Quantum Max Cut on a 4-regular graph with 8 vertices and 16 edges

On 8 qubits, hᵢⱼ = (1 − SWAPᵢⱼ)/2 projects on a singlet. Bound the top eigenvalue λ of Σ hᵢⱼ over the 16 edges 1–2, 1–3, 1–4, 1–5, 2–3, 2–7, 2–8, 3–4, 3–6, 4–5, 4–7, 5–6, 5–8, 6–7, 6–8, 7–8.

Bounds are rounded outwards (lower ones down, upper ones up). Percentages come from the printed bounds, and the share of λ that the matching achieves is rounded down.

Any state's score bounds λ from below. A maximum cut, {1,3,5,7,8} | {2,4,6}, misses 1–3, 1–5, 5–8, 7–8, and scores 12/2 as a product state. Singlets on the matching 1–5, 2–8, 3–6, 4–7 leave 1/4 on the other edges, and score 4 + 12/4 = 7.

From above, a star of d edges has Σh ≤ (d+1)/2, so the positive parts of 2⟨h⟩ − 1 form a fractional matching. Its dual, yᵢ + yⱼ ≥ 1 with y = 1/2 on every vertex, gives λ ≤ (16 + 4)/2 = 10.

Squares of Hermitian operators are nonnegative, and expand by h² = h and {hᵢⱼ, hᵢₖ} = (hᵢⱼ + hᵢₖ − hⱼₖ)/2. Images are under the 4 symmetries generated by (2 5)(3 4)(6 7) and (1 8)(3 7)(4 6).
  (4 − 2(h₁₂ + h₁₅) − (h₁₃ + h₁₄))² = 16 − 8(h₁₂ + h₁₅) − 4.5(h₁₃ + h₁₄) − (h₂₃ + h₂₄ + h₃₅ + h₄₅) − 2h₂₅ − 0.5h₃₄, weight 2, 2 images
  (5 − 3(h₁₂ + h₂₈) − (h₂₃ + h₂₇))² = 25 − 13.5(h₁₂ + h₂₈) − 5.5(h₂₃ + h₂₇) − 1.5(h₁₃ + h₁₇ + h₃₈ + h₇₈) − 4.5h₁₈ − 0.5h₃₇, weight 7, 2 images
  (6 − 2(h₁₃ + h₂₃) − 3(h₃₄ + h₃₆))² = 36 − 12(h₁₃ + h₂₃) − 16.5(h₃₄ + h₃₆) − 2h₁₂ − 3(h₁₄ + h₁₆ + h₂₄ + h₂₆) − 4.5h₄₆, weight 7, 4 images
  (3 − 2(h₁₂ + h₁₃ + h₂₃))² = 9 − 6(h₁₂ + h₁₃ + h₂₃), weight 18, 4 images
The weighted sum is ≥ 0, with constant 2×2×16 + 2×7×25 + 4×7×36 + 4×18×9 = 2070. Dropping non-edges, each coefficient of −h should reach 232:
  1–2, 1–5, 2–8, 5–8: 2×8 + 7×13.5 + 7×2 + 18×6 = 232.5
  1–3, 1–4, 6–8, 7–8: 2×4.5 + 7×1.5 + 7×12 + 7×3 + 18×6 = 232.5
  2–3, 2–7, 4–5, 5–6: 2×1 + 7×5.5 + 7×12 + 18×6 = 232.5
  3–4, 6–7: 2×0.5 + 2×7×16.5 = 232
  3–6, 4–7: 2×7×16.5 = 231, short by 1 each
Since h ≤ 1, λ ≤ (2070 + 2)/232 < 8.9311.

Diagonalization certifies 8.35106 ≤ λ ≤ 8.35107. Measured from the lower end, the stars are 20% off and these squares 6.9%. At level k of a hierarchy, a semidefinite program finds the best sum of squares of degree-k polynomials in Paulis or swaps:
  Pauli level 1 (10 moments): λ ≤ 11.2722, 35% off
  swap level 1 (73 moments): λ ≤ 8.4100, 0.71% off
  Pauli level 2 (73 moments): λ ≤ 8.3728, 0.26% off
  swap level 1 plus products of two edges (198 moments, 0.3 s): λ ≤ 8.35107, <0.001% off

Uncertified ⟨h⟩ at swap level 1 (in brackets, the top eigenstate), for one edge of each symmetry class: 0.66 (0.68) on 1–2, 0.32 (0.30) on 1–3, 0.42 (0.40) on 2–3, 0.67 (0.68) on 3–4, 0.73 (0.74) on 3–6. The relaxation puts 7.533 on the 21 pairs within {1…7}, where a total spin ≥ 1/2 allows (7 − 1)(7 + 3)/8 = 7.5. That constraint with its symmetry images gives 8.4046, closing 9% of the gap.

Total spin 4 scores 0. For each lower total spin S, the top eigenvalue, and its bound from swap level 1 with ⟨hS²⟩ = S(S+1)⟨h⟩ imposed:
  S = 3, irrep [7,1], dimension 8 − 1 = 7: x/2 ≈ 3.366, where x² − 10x + 22 = 0; bound 3.367
  S = 2, irrep [6,2], dimension 28 − 8 = 20: 5.896; bound 5.989
  S = 1, irrep [5,3], dimension 56 − 28 = 28: 7.592; bound 7.698
  S = 0, irrep [4,4], dimension 70 − 56 = 14: x/2 ≈ 8.351, where x⁴ − 50x³ + 916x² − 7260x + 20872 = 0; bound 8.388
Only S = 0 has a bound reaching λ.

By the printed squares alone, the matching achieves 7/8.9311 ≥ 78.3% of λ.